A waveguide of width 3 with one bulge

x | 0 | 6 | 8 | 11 | 13 | 16 | 18
ceiling | 3 | 2 | 3 | −1 | −1 | −3 | −2
floor | 0 | −1 | −2 | −3 | −2 | −4 | −5

Two hard walls run straight between these heights, and level beyond them. Bound the eigenvalues λₙ of −∇² below the continuum.

Bounds are rounded outwards (lower ones down, upper ones up). Gaps and percentages come from the printed numbers.

The continuum's edge is π²/9 = 1.096623. A cross-section of width w costs at least V = π²/w², so the lowest level of −f″ + Vf is a lower bound. Trial states f(x) times the local transverse ground state instead see W = V + (π²(a² + ab + b²)/3 + (a − b)²/4)/w², where a and b are the floor's and ceiling's slopes. So every level of −f″ + Wf is an upper bound (Born–Huang).

x | w | a, b | Ww²
0 to 6 | 3 | −1/6, −1/6 | 37π²/36 = 10.14
6 to 8 | 3 to 5 | −1/2, 1/2 | 13π²/12 + 1/4 = 10.94
8 to 11 | 5 to 2 | −1/3, −4/3 | 16π²/9 + 1/4 = 17.80
11 to 13 | 2 to 1 | 1/2, 0 | 13π²/12 + 1/16 = 10.75
13 to 16 | 1 | −2/3, −2/3 | 13π²/9 = 14.26
16 to 18 | 1 to 3 | −1/2, 1/2 | 13π²/12 + 1/4 = 10.94

At the energy edge − κ², the solution that decays on the left starts with f′/f = κ. By Sturm, a level lies lower exactly if f has a node or ends with f′/f < −κ. In unit steps, integrate with each step's least V at κ = 0.63, and with its largest W at κ = 0. The integration carries unrounded values.

to x | w there | least V | f′/f | largest W | f′/f
1 | 3 | 1.097 | 0.630 | 1.127 | 0.030
2 | 3 | 1.097 | 0.630 | 1.127 | 0.059
3 | 3 | 1.097 | 0.630 | 1.127 | 0.084
4 | 3 | 1.097 | 0.630 | 1.127 | 0.105
5 | 3 | 1.097 | 0.630 | 1.127 | 0.123
6 | 3 | 1.097 | 0.630 | 1.127 | 0.136
7 | 4 | 0.617 | 0.331 | 1.216 | 0.222
8 | 5 | 0.395 | −0.007 | 0.684 | −0.206
9 | 4 | 0.395 | −0.350 | 1.112 | −0.239
10 | 3 | 0.617 | −0.680 | 1.977 | 0.554
11 | 2 | 1.097 | −0.827 | 4.449 | 1.781
12 | 3/2 | 2.467 | 0.715 | 4.780 | 1.916
13 | 1 | 4.386 | 1.883 | 10.755 | 3.105
14 | 1 | 9.870 | 3.025 | 14.256 | 3.627
15 | 1 | 9.870 | 3.028 | 14.256 | 3.628
16 | 1 | 9.870 | 3.028 | 14.256 | 3.628
17 | 2 | 2.467 | 1.404 | 10.942 | 3.139
18 | 3 | 1.097 | 0.782 | 2.736 | 1.366

The first ends above −0.63 with no node, so no level is below 0.6997. The second fails to show binding. These and finer steps give these levels, where with V only the first is a bound:

step | levels with V | with W
1 | 0.7073 | unbound
1/4 | 0.7883 | 1.0477
1/32 | 0.8176 | 1.0141

Cutting off a lead 1.5 widths down with a Robin wall of coefficient κ leaves a tail that costs at least its threshold minus κ². So λₙ is at least the smaller of that and the cut region's n-th level, which finite elements bound by Lehmann–Goerisch. The same functions, with tails that decay at the rate κ, give upper bounds. Binding is the edge minus the upper bound.

n | κ | lower | upper | binding/edge | gap/binding
1 | 0.3531 | 0.971863 | 0.971866 | 11.4% | 0.0024%

Neumann cuts at x = 0 and 18 leave level 2 at or above 1.189, so exactly one level lies below the edge. Of the binding energy of λ₁, in steps of 1/32, V gives 224%, and W gives 66%.